N-representability conditions along a potential curve: starting from 4 electrons in 4 orbitals of chlorocarbene with its Cl–C–H angle at 105°

We compare three geometries.
A. Chlorocarbene (CHCl, SMILES [CH]Cl), with its Cl–C–H angle set to 105°. Bond lengths in Å: C–H 1.11.
B. Chlorocarbene, with its Cl–C–H angle set to 145°. Bond lengths in Å: C–H 1.11.
C. Chlorocarbene, with its Cl–C–H angle set to 165°. It lies in the xy plane. Bond lengths in Å: C–H 1.11.

We keep 4 electrons in 4 atom-centred combinations of RHF/def2-SVP orbitals, and freeze the other 20. They are 1 = sp(C→H), 2 = s(H), 3 = sp(C), 4 = p(C). At C, 3 = p(C) and 4 = pz(C).

H = Σ h_pq E_pq + ½ Σ (pq|rs)(E_pq E_rs − δ_qr E_ps), where E_pq = a_p†a_q + b_p†b_q, and a and b annihilate up and down electrons. Our bounds are for this finite model, defined by these rounded integrals, with h_pq = h_qp, (pq|rs) = (qp|rs) = (rs|pq) and all others zero. All energies are in millihartree. H leaves out the nuclear repulsion and the frozen electrons' energy, which change with the geometry, so only the gaps can be compared between geometries. Each integral is given at A/B/C.
h11 = −2100/−2138/−2176, h22 = −1591/−1597/−1602, h33 = −1943/−1880/−1828, h44 = −1780/−1781/−1780, h12 = −409/−408/−405, h13 = −130/−119/−70, h23 = −55/−50/−27
(11|11) = 815/823/814, (11|22) = 499/500/499, (11|33) = 536/540/565, (11|44) = 585/590/593, (22|22) = 790/787/790, (22|33) = 325/348/363, (22|44) = 359/361/362, (33|33) = 642/619/571, (33|44) = 522/513/505, (44|44) = 566/570/572
(12|12) = 17/14/13, (13|13) = 41/46/70, (14|14) = 61/74/84, (23|23) = 12/9/7, (24|24) = 4/4/4, (34|34) = 71/50/33
(11|12) = 12/7/2, (11|13) = 33/7/−6, (11|23) = −3/−3/−3, (22|12) = 32/18/9, (22|13) = 24/14/6, (22|23) = −50/−33/−17, (33|12) = −20/−12/−7, (33|13) = −3/31/32, (33|23) = 32/21/10, (44|12) = −8/−8/−8, (44|13) = 14/13/7, (44|23) = 12/10/6
(12|13) = 6/0/−1, (12|23) = −6/−3/−1, (13|23) = −9/0/6, (14|24) = 2/4/5, (14|34) = 35/31/18, (24|34) = 4/4/2

We want one set of conditions that bounds the energy E of the lowest singlet well at all three geometries. Which are needed where? The variational 2-RDM (two-electron reduced density matrix) lower bound, or bootstrap, is a semidefinite program. Its unknowns are the one- and two-body moments (expectation values), and it minimizes ⟨H⟩ under conditions that the true state meets. The moments that it finds, the minimizer, need not be those of any state. They can be taken real, and averaged over spin rotations and the changes of orbitals' signs that leave H unchanged. We start with the sum rules ⟨N⟩ = 4, ⟨E_pq N⟩ = 4⟨E_pq⟩ and ⟨S²⟩ = 0, and with ⟨O†O⟩ ≥ 0 for every O that removes two electrons (the P condition), adds two (Q) or moves one (G). At each step we try further conditions, going on to larger ones, up to a limit, if none gains much. We shortlist them by their results, and from that list keep the cheapest that lowers the largest gap at least two thirds as much as the best.

For orbital 1, say, α1 = a1†a1, β1 = b1†b1, α1′ = 1 − α1, n1 = E11, m1 = 2 − n1, q1 = n1 − 1, S1 is its spin, and s1 and d1 project on single and double occupation. Numbers are computed in floating point unless they are called proved. Proved bounds are rounded outwards. Unproved energies and gains can be off by 1 in their last digit, as we round them so that they add up. Working uses the printed numbers, an expectation value given without working uses the unrounded moments, and a 0 may be a small number rounded.

The upper bounds come from trial states. Their main configurations are given as the number of electrons in each orbital, with their weights rounded down.
At A, the lowest singlet eigenvector is at −5468.800, with 1120 56.8%, 2020 25.6%, 0220 15.0%, 1102 1.3%, 2002 0.57%, 0202 0.32%.
At B, the lowest singlet eigenvector is at −5367.709, with 1120 55.4%, 2020 28.3%, 0220 13.0%, 1102 1.6%, 2002 0.76%, 0202 0.39%.
At C, the lowest singlet eigenvector is at −5304.234, with 1120 53.8%, 2020 30.2%, 0220 11.8%, 1102 2.2%, 2002 1.1%, 0202 0.51%.

Step 1. P, Q and G leave gaps of 1.726, 1.830 and 1.198.

We look at A. We show a few of the moments, rounded, in units of 10⁻⁴. We mostly pick ones that differ a lot from the trial state's, or that a test below depends on.
moment | meaning | trial state | minimizer
d4 | p(C) doubly occupied | 231 | 243
S1·S2 | spin correlation of sp(C→H) and s(H) | −4365 | −4432
S1·S4 | spin correlation of sp(C→H) and p(C) | 0 | 11
S2·S3 | spin correlation of s(H) and sp(C) | −7 | 7
S3·S4 | spin correlation of sp(C) and p(C) | 0 | −12
E13 | an electron from sp(C) to sp(C→H) | 79 | 80
E41E43 | electrons from sp(C→H) to p(C) and from sp(C) to p(C) | −254 | −385
Against the trial state, the minimizer changes the terms of H that move no electrons by −1.85. Among the others, it saves most on moving two electrons from sp(C→H) and sp(C) to p(C) (−0.92), then an electron from sp(C) to sp(C→H) (−0.73), then a pair from sp(C→H) to p(C) (−0.34).

To find the numbered tests, we scan thousands of simple inequalities at the minimizer, and pick a few that it breaks, favouring short ones with a large estimated gain.

(1) The spin of sp(C→H) can couple to p(C) only while that holds one electron, and S1·S4 is −¾ in a singlet and ¼ in a triplet. So S1·S4 ≤ ¼ s4.
⟨¼ s4 − S1·S4⟩ = ¼(13) − 11 = −7.75, which is impossible. The trial state gives 0.

We look at B.
moment | meaning | trial state | minimizer
q1m3 | excess electrons in sp(C→H) times holes in sp(C) | 84 | 1
q2n4 | excess electrons in s(H) times electrons in p(C) | −97 | −2
S1·S4 | spin correlation of sp(C→H) and p(C) | 0 | 15
S3·S4 | spin correlation of sp(C) and p(C) | 0 | −35
E41E43 | electrons from sp(C→H) to p(C) and from sp(C) to p(C) | −141 | −457
Against the trial state, the minimizer changes the terms of H that move no electrons by −3.10. Among the others, it saves most on moving two electrons from sp(C→H) and sp(C) to p(C) (−1.96).

Erdahl's T2 condition is ⟨O†O + OO†⟩ ≥ 0 for any sum O of products of a creator followed by two annihilators. The three-body terms cancel. T2′ extends T2 by letting each of its two squares add its own single annihilators, on any of the same orbitals, to O.
(2) This tests the amplitude for moving a pair from sp(C) to p(C) with the T2′ operators u = a1†a3a4, v = α3′a4 and w = b4†a3b3, writing (u,v) for ⟨u†v + vu†⟩.
(u,u) = ⟨α1′α3α4 + α1α3′α4′⟩ = ⟨α4 + α1α3′ − α1α4 − α3′α4⟩ = 295 + 152 − 150 − 293 = 4
(v,v) = ⟨α3′α4 + α3′α4′⟩ = ⟨α3′⟩ = 295
(w,w) = ⟨α3β3β4′ + α3′β3′β4⟩ = ⟨1 − α3′ − β3′ − β4 + α3′β3′ + α3′β4 + β3′β4⟩ = 10000 − 295 − 295 − 295 + 268 + 269 + 293 = 9945
(u,v) = ⟨a1†a3α4⟩ = 3
(u,w) = ⟨a4†b4†b3a1⟩ = −228
(v,w) = ⟨−a4†b4†b3a3⟩ = 1487
For O = 12u − 5v + w, (O,O) = 144(4) + 25(295) + 9945 − 120(3) + 24(−228) − 10(1487) = −2806, which is impossible. The trial state gives 2858. Mixing in 2806/5664 ≈ 50% of the trial state would repair it, so alone it can close at most that much of the gap.

(3) W = S3·S4 − S1·S4 vanishes unless p(C) has an unpaired electron. If only orbital 3 has one too, W ≥ −¾, and if only 1 has, W ≥ −¼. If both have, W is 0 in the quartet and ±½√3 in the doublets. So, rounding down, W ≥ −⅞ s4.
⟨⅞ s4 + S3·S4 − S1·S4⟩ = ⅞(44) + (−35) − 15 = −11.5, which is impossible. The trial state gives 0.

We look at C. The unit is now 10⁻⁵.
moment | meaning | trial state | minimizer
s1 | sp(C→H) singly occupied | 56084 | 56559
q2n4 | excess electrons in s(H) times electrons in pz(C) | −1499 | −70
S1·S2 | spin correlation of sp(C→H) and s(H) | −42060 | −42436
S3·S4 | spin correlation of p(C) and pz(C) | 0 | −481
E41E43 | electrons from sp(C→H) to pz(C) and from p(C) to pz(C) | −3 | −3202
Against the trial state, the minimizer changes the terms of H that move no electrons by −2.01. Among the others, it saves most on moving two electrons from sp(C→H) and p(C) to pz(C) (−1.15), then a pair from p(C) to sp(C→H) (−0.63).

(4) The spin of s(H) can couple to sp(C→H) only while that holds one electron. So S1·S2 ≥ −¾ s1.
⟨¾ s1 + S1·S2⟩ = ¾(56559) + (−42436) = −16.75, which is impossible. The trial state gives 3.7.

Braces limit O to some orbitals. Three sets in braces give the orbitals for each of O's three factors. Doublet or quartet limits O to that spin. We can ask that a few orbitals have a positive reduced density matrix, with only the electron numbers and spins that the other orbitals can complete. Its higher moments are new unknowns, shared with any other condition on those orbitals.
A condition's cost is its number of Lagrange multipliers: one for an equation or inequality, and r(r + 1)/2 for each spin block with r rows, which makes 424 for P, Q and G. Its gain is the rise in the bound when we add it and solve again.
To search for good orbitals for a type of condition, we estimate the gains of many choices at one geometry, solve with up to three of the most promising, and list the best at that geometry. Other candidates may just take the orbitals of a numbered test. In all we solve with 14 conditions, and list 8.
condition | cost | gain at A | gain at B | gain at C | largest gap
(2) alone | 1 | 0.205 | 0.213 | 0.056 | 1.617
(4) for every choice of orbitals | 12 | 0.032 | 0.053 | 0.029 | 1.777
density matrix of {1,4} | 15 | 0.046 | 0.011 | 0.000 | 1.819
density matrix of {1,2} | 15 | 0.003 | 0.061 | 0.032 | 1.769
(3) for every choice of orbitals | 24 | 0.085 | 0.047 | 0.010 | 1.783
quartet T2 on {1,3,4} | 45 | 0.501 | 0.319 | 0.094 | 1.511
T2′ on {1,3}†{1}{2} | 58 | 0.047 | 0.086 | 0.041 | 1.744
T2′ on {1}†{2}{1,3} | 58 | 0.008 | 0.066 | 0.057 | 1.764
We keep (2) alone, and the gaps become 1.521, 1.617 and 1.142.

Step 2. The largest gap is at B.
moment | meaning | trial state | minimizer
q1m3 | excess electrons in sp(C→H) times holes in sp(C) | 843 | 64
S1·S2 | spin correlation of sp(C→H) and s(H) | −42840 | −43300
S1·S3 | spin correlation of sp(C→H) and sp(C) | −9 | −64
S3·S4 | spin correlation of sp(C) and p(C) | 0 | −320
E41E43 | electrons from sp(C→H) to p(C) and from sp(C) to p(C) | −1415 | −4349

(5) This tests the spins and occupations of sp(C→H), s(H) and sp(C) with the T2 operators u = b1†a1a2 and v = b3†a2a3.
(u,u) = ⟨α1β1′α2 + α1′β1α2′⟩ = ⟨β1 − α1β1 + α1α2 − β1α2⟩ = 57828 − 28985 + 58 − 28925 = −24, which is already impossible
(v,v) = ⟨α2α3β3′ + α2′α3′β3⟩ = ⟨α3′ − α2α3′ + α2β3′ − α3′β3′⟩ = 2867 − 1455 + 1441 − 2597 = 256
(u,v) = ⟨a1†b3†b1a3⟩ = 43
For O = 7u − v, (O,O) = 49(−24) + 256 − 14(43) = −1522, which is impossible. The trial state gives 206.

(6) X = β1 + β2 + α3′ − α1 − α2 takes integer values, so X(X − 1) ≥ 0.
⟨½X(X − 1)⟩ = ⟨α1 + α2 − α1β1 + α1α2 − β1α2 − α1β2 + β1β2 − α1α3′ + β1α3′ − α2β2 − α2α3′ + β2α3′⟩ = 57828 + 42135 − 28985 + 58 − 28925 − 28925 + 58 − 1471 + 1428 − 13214 − 1455 + 1441 = −27, which is impossible. The trial state gives 0.

T1 is like T2, but for products of three annihilators.
We solve with 20 conditions, and list 9.
condition | cost | gain at A | gain at B | gain at C | largest gap
(5) alone | 1 | 0.005 | 0.085 | 0.038 | 1.532
(6) alone | 1 | 0.039 | 0.013 | 0.000 | 1.604
(6) for every choice of orbitals | 12 | 0.039 | 0.054 | 0.063 | 1.563
T2 on {4}†{4}{1,3} | 13 | 0.211 | 0.055 | 0.002 | 1.562
density matrix of {1,2} | 15 | 0.016 | 0.094 | 0.070 | 1.523
T1 on {1,2,3} | 37 | 0.539 | 0.505 | 0.597 | 1.112
quartet T2 on {1,3,4}†{1,4}{2,4} | 45 | 0.457 | 0.244 | 0.241 | 1.373
T2′ on {1,4}†{3}{1,3,4} | 146 | 0.514 | 0.554 | 0.289 | 1.063
quartet T2 on {2,3,4}†{1,3,4}{2,3,4} | 171 | 1.245 | 1.387 | 1.105 | 0.276
We keep quartet T2 on {2,3,4}†{1,3,4}{2,3,4}, and the gaps become 0.276, 0.230 and 0.037.

Step 3. The largest gap is at A. The unit is now 10⁻⁴.
moment | meaning | trial state | minimizer
q1m3 | excess electrons in sp(C→H) times holes in sp(C) | 61 | 41
q2m3 | excess electrons in s(H) times holes in sp(C) | −42 | −23
q2n4 | excess electrons in s(H) times electrons in p(C) | −67 | −44
S1·S2 | spin correlation of sp(C→H) and s(H) | −4365 | −4387
E41E43 | electrons from sp(C→H) to p(C) and from sp(C) to p(C) | −254 | −354

(7) This tests the amplitude for moving an electron from sp(C→H) to s(H) with the T2 operators u = b3†a1a2, v = b1†a1a3 and w = b1†a2a3.
(u,u) = ⟨α1α2β3′ + α1′α2′β3⟩ = ⟨1 − α1 − α2 − β3′ + α1α2 + α1β3′ + α2β3′⟩ = 7
(v,v) = ⟨α1β1′α3 + α1′β1α3′⟩ = ⟨α1 − α1β1 − α1α3′ + β1α3′⟩ = 2925
(w,w) = ⟨β1′α2α3 + β1α2′α3′⟩ = ⟨α2 − β1α2 + β1α3′ − α2α3′⟩ = 1536
(u,v) = ⟨−a2†b1†b3a3⟩ = −115
(u,w) = ⟨a1†b1†b3a3⟩ = −56
(v,w) = ⟨a2†a1 − a2†a1β1 − a2†a1α3′⟩ = 2034
For O = 7u + v − w, (O,O) = 49(7) + 2925 + 1536 + 14(−115) − 14(−56) − 2(2034) = −90, which is impossible. The trial state gives 3.5.

We solve with 18 conditions, and list 9.
condition | cost | gain at A | gain at B | gain at C | largest gap
density matrix of {1,2} | 15 | 0.019 | 0.001 | 0.000 | 0.257
(7) for every choice of orbitals | 24 | 0.030 | 0.013 | 0.000 | 0.246
density matrix of {1,2,3} | 78 | 0.256 | 0.208 | 0.018 | 0.022
T2′ on {1,2} | 81 | 0.007 | 0.000 | 0.000 | 0.269
T2 on {1,2,3}†{2}{1,3} | 99 | 0.061 | 0.059 | 0.009 | 0.215
T2′ on {2,3}†{1,2}{1,2} | 108 | 0.012 | 0.001 | 0.000 | 0.264
all of T1 | 220 | 0.145 | 0.100 | 0.017 | 0.131
density matrices of {1,2,3}, {1,3,4} and {2,3,4} | 234 | 0.276 | 0.230 | 0.037 | 0.000
T2′ on {1,2,3}†{1,3}{2,3} | 423 | 0.207 | 0.148 | 0.013 | 0.082
We keep the density matrix of {1,2,3}, and the gaps become 0.020, 0.022 and 0.019.

The non-parallelity error, the largest gap less the smallest, has gone from 0.632 to 0.003. For comparison, P, Q and G would leave 0.131, 0.130 and 0.020 with all of T1 at a cost of 220, or 0.000, 0.000 and 0.000 with all of T2′ at a cost of 2928.

For the conditions that we kept, the Lagrange multipliers write H as a constant plus terms with nonnegative expectation values (a sum-of-squares certificate, too long to print). Rounding them and the trial states, checking in exact arithmetic and rounding the result outwards proves −5468.820 ≤ E(A) ≤ −5468.799, −5367.732 ≤ E(B) ≤ −5367.709 and −5304.254 ≤ E(C) ≤ −5304.233.
Evaluating the certificate in the trial state shows where the remaining gap at B is, rounded so as to add up: 0.003 in P and 0.019 in Q. The other conditions have under 0.001 each.